Anticommutation bounds for Ising bonds with mixed axes on a polyhedron of 3 triangles, 6 quadrilaterals and 3 pentagons

With Pauli matrices X, Y, Z on 14 sites, H is the sum of
2XᵢXⱼ on i–j = 1–8, 2–3, 2–13, 4–5, 4–13, 5–6, 6–7, 8–9, 9–10, 10–11, 11–12, 11–13, 11–14, 12–13
ZᵢZⱼ on i–j = 1–2, 1–12, 3–4, 3–7, 5–11, 6–10, 7–8, 9–12, 12–14, 13–14
Bound its lowest eigenvalue E₀.

Bounds, including those on the stars' eigenvalues, are rounded outwards (lower ones down, upper ones up). Percentages come from the printed bounds.

The 24 terms alone give E₀ ≥ −14×2 − 10×1 = −38. If strings P anticommute in pairs, (Σ cP)² = Σ c². Split H into such groups, and add up their minima:
  2X₂X₃ + Z₁Z₂ ≥ −√5
  2X₂X₁₃ + Z₁₃Z₁₄ ≥ −√5
  2X₄X₁₃ + Z₃Z₄ ≥ −√5
  2X₅X₆ + Z₆Z₁₀ ≥ −√5
  2X₆X₇ + Z₃Z₇ ≥ −√5
  2X₈X₉ + Z₇Z₈ ≥ −√5
  2X₁₁X₁₂ + Z₁Z₁₂ ≥ −√5
  2X₁₁X₁₃ + Z₅Z₁₁ ≥ −√5
  2X₁₁X₁₄ + Z₁₂Z₁₄ ≥ −√5
  2X₁₂X₁₃ + Z₉Z₁₂ ≥ −√5
  the 4 terms left, one by one, ≥ −8
So E₀ ≥ −4×2 − 10×√5 ≥ −30.361.

Halving some terms between two groups does better:
  2X₁X₈ + 0.5Z₁Z₁₂ ≥ −√4.25
  2X₂X₃ + Z₃Z₄ ≥ −√5
  2X₂X₁₃ + Z₁Z₂ ≥ −√5
  2X₄X₅ + 0.5Z₅Z₁₁ ≥ −√4.25
  2X₄X₁₃ + 0.5Z₁₃Z₁₄ ≥ −√4.25
  2X₅X₆ + 0.5Z₅Z₁₁ ≥ −√4.25
  2X₆X₇ + Z₃Z₇ ≥ −√5
  2X₈X₉ + Z₇Z₈ ≥ −√5
  2X₉X₁₀ + 0.5Z₆Z₁₀ ≥ −√4.25
  2X₁₀X₁₁ + 0.5Z₆Z₁₀ ≥ −√4.25
  2X₁₁X₁₂ + 0.5Z₁Z₁₂ ≥ −√4.25
  2X₁₁X₁₃ + 0.5Z₁₃Z₁₄ ≥ −√4.25
  2X₁₁X₁₄ + Z₁₂Z₁₄ ≥ −√5
  2X₁₂X₁₃ + Z₉Z₁₂ ≥ −√5
So E₀ ≥ −8×√4.25 − 6×√5 ≥ −29.909.

Or split H into stars, each with half of each of one site's bonds. Their lowest eigenvalues are at least −1.415 for {1,3,7,14}, −2.062 for {2,4,5,6,8,9,10}, −4.032 for {11,13} and −2.501 for {12}, so E₀ ≥ −30.659.

From above, take a stabilizer state with X₁X₈ = X₂X₃ = X₂X₁₃ = X₄X₅ = X₄X₁₃ = X₅X₆ = X₆X₇ = X₈X₉ = X₉X₁₀ = X₁₀X₁₁ = X₁₁X₁₂ = X₁₁X₁₄ = X₁₂X₁₃ = −1. Then X₁₁X₁₃ = X₁₁X₁₂·X₁₂X₁₃ = +1 (frustrated). The other 10 terms average 0, as each anticommutes with one of these (Z₁Z₂ with X₁X₈, Z₁Z₁₂ with X₁X₈, Z₃Z₄ with X₂X₃, Z₃Z₇ with X₂X₃, Z₅Z₁₁ with X₄X₅, Z₆Z₁₀ with X₅X₆, Z₇Z₈ with X₁X₈, Z₉Z₁₂ with X₈X₉, …). So E₀ ≤ −13×2 + 2 = −24.

A Lanczos vector on 16,384 states certifies E₀ ≤ −25.17957. Relative to that upper bound, the groups are 19% off, the stars 22% and the stabilizer state 4.7%. A moment bound minimizes ⟨H⟩ requiring only ⟨O†O⟩ ≥ 0, for O in the span of 1 and:
  the 42 single Paulis (137 moments after symmetry): E₀ ≥ −35.001, 39% off
  the 24 terms, knowing only which anticommute (Lovász): E₀ ≥ −29.733, 18% off
  the terms, with their true products (261 moments): E₀ ≥ −26.160, 3.9% off
  + all strings on a site or bond (1530 moments, 1 s): E₀ ≥ −25.431, 1.0% off
  + products of touching terms (2686 moments, 6 s): E₀ ≥ −25.193, 0.053% off

Uncertified means of each type of term:
term | Lovász | last relaxation | a ground state
XX | −0.942 | −0.814 | −0.815
ZZ | −0.336 | −0.240 | −0.235